Levels of a rounded cone, bounded by its classical partition function

In the continuum in three dimensions, H = −∇² + V(r) (ħ = 1, mass ½), with V(r) = 100√(1 + r²). Bound the lowest level E for ℓ = 0, 1, 2, 3, 6, 9 and 10, from integrals of the Boltzmann factor e^(−tV). Errors, in brackets, are relative to the kinetic energy.

Bounds are rounded outwards (lower ones down, upper ones up). Errors come from the printed numbers, unless stated otherwise.

Dividing out r^ℓ makes each of these levels a ground state in D = 3 + 2ℓ dimensions. There the classical partition function is Z = cJ/t^(D/2), with J = ∫r^(D−1) e^(−tV) dr and c = 2^(1−D)/Γ(D/2). Golden–Thompson gives e^(−tE) ≤ Z for every t (Symanzik's bound). One can instead bound the kinetic energy by the density's entropy (log-Sobolev), and then use Gibbs' variational principle. That raises the bound to E ≥ (D ln(e/2) − ln Z)/t, which is exact for an oscillator. For comparison, Hardy's inequality gives E ≥ min[V + 0.25(D − 2)²/r²]. From above, ψ = e^(−tV/2) has the energy ⟨V⟩ + 0.25t²⟨V′²⟩, where V′ = 100r/√(1 + r²). Integrals are enclosed in interval arithmetic, and errors are measured from the middle of a validated node count's interval.

For ℓ = 0, D = 3, c = 1/(2√π) and 120.3890 < E < 120.3891, with a kinetic energy near 9.83.
- Hardy's inequality gives the minimum of V + 0.25/r², at r ≈ 0.27, so E ≥ 107 (136%).
- Symanzik, at t = 0.2: J ≈ 3.1648×10⁻¹¹ and ln Z ≈ −23.0277, so E ≥ 115.13 (54%).
- Log-Sobolev, at t = 0.153: J ≈ 5.3437×10⁻⁹, so tE is at least about 0.9206 + 17.4969, and E ≥ 120.375 (0.14%). Numerically, Gibbs' step causes 77% of the unrounded error.
- The trial state, at t = 0.153: ⟨V⟩ ≈ 110.5546 and ⟨V′²⟩ ≈ 1687.65, so E ≤ 120.432 (0.44%).

The log-Sobolev bound in the other sectors:
ℓ | c | t | J | ln Z | lower
1 | 1/(12√π) | 0.157 | 7.6578×10⁻¹⁰ | −19.4186 | 133.457 (0.18%)
2 | 1/(120√π) | 0.16 | 2.0776×10⁻¹⁰ | −21.2405 | 146.177 (0.21%)
3 | 1/(1680√π) | 0.165 | 6.1528×10⁻¹¹ | −23.4023 | 158.569 (0.22%)
6 | 1/(17297280√π) | 0.177 | 8.558×10⁻¹² | −29.736 | 194.00 (0.25%)
9 | 1/(670442572800√π) | 0.188 | 4.996×10⁻¹² | −36.277 | 227.23 (0.27%)
10 | 1/(28158588057600√π) | 0.19 | 6.886×10⁻¹² | −38.144 | 237.90 (0.26%)

The other two lower bounds, the trial state's upper bound, and the true level with its uncertified kinetic energy:
ℓ | Hardy | Symanzik | trial state | E between | ⟨T⟩
1 | 120.6 (81%) | 124.9 (54%) | 133.572 (0.54%) | 133.4855 and 133.4856 | 15.9
2 | 133.9 (57%) | 134.5 (54%) | 146.37 (0.68%) | 146.2227 and 146.2228 | 21.7
3 | 146.7 (44%) | 143.9 (54%) | 158.82 (0.70%) | 158.6292 and 158.6293 | 27.3
6 | 183.3 (25%) | 171.0 (54%) | 194.44 (0.78%) | 194.106 and 194.107 | 42.5
9 | 217.3 (18%) | 196.8 (55%) | 227.86 (0.85%) | 227.382 and 227.383 | 56.1
10 | 228.2 (16%) | 205.1 (55%) | 238.55 (0.81%) | 238.058 and 238.059 | 60.4

Hardy beats Symanzik for ℓ = 3, 6, 9 and 10, but never beats log-Sobolev here.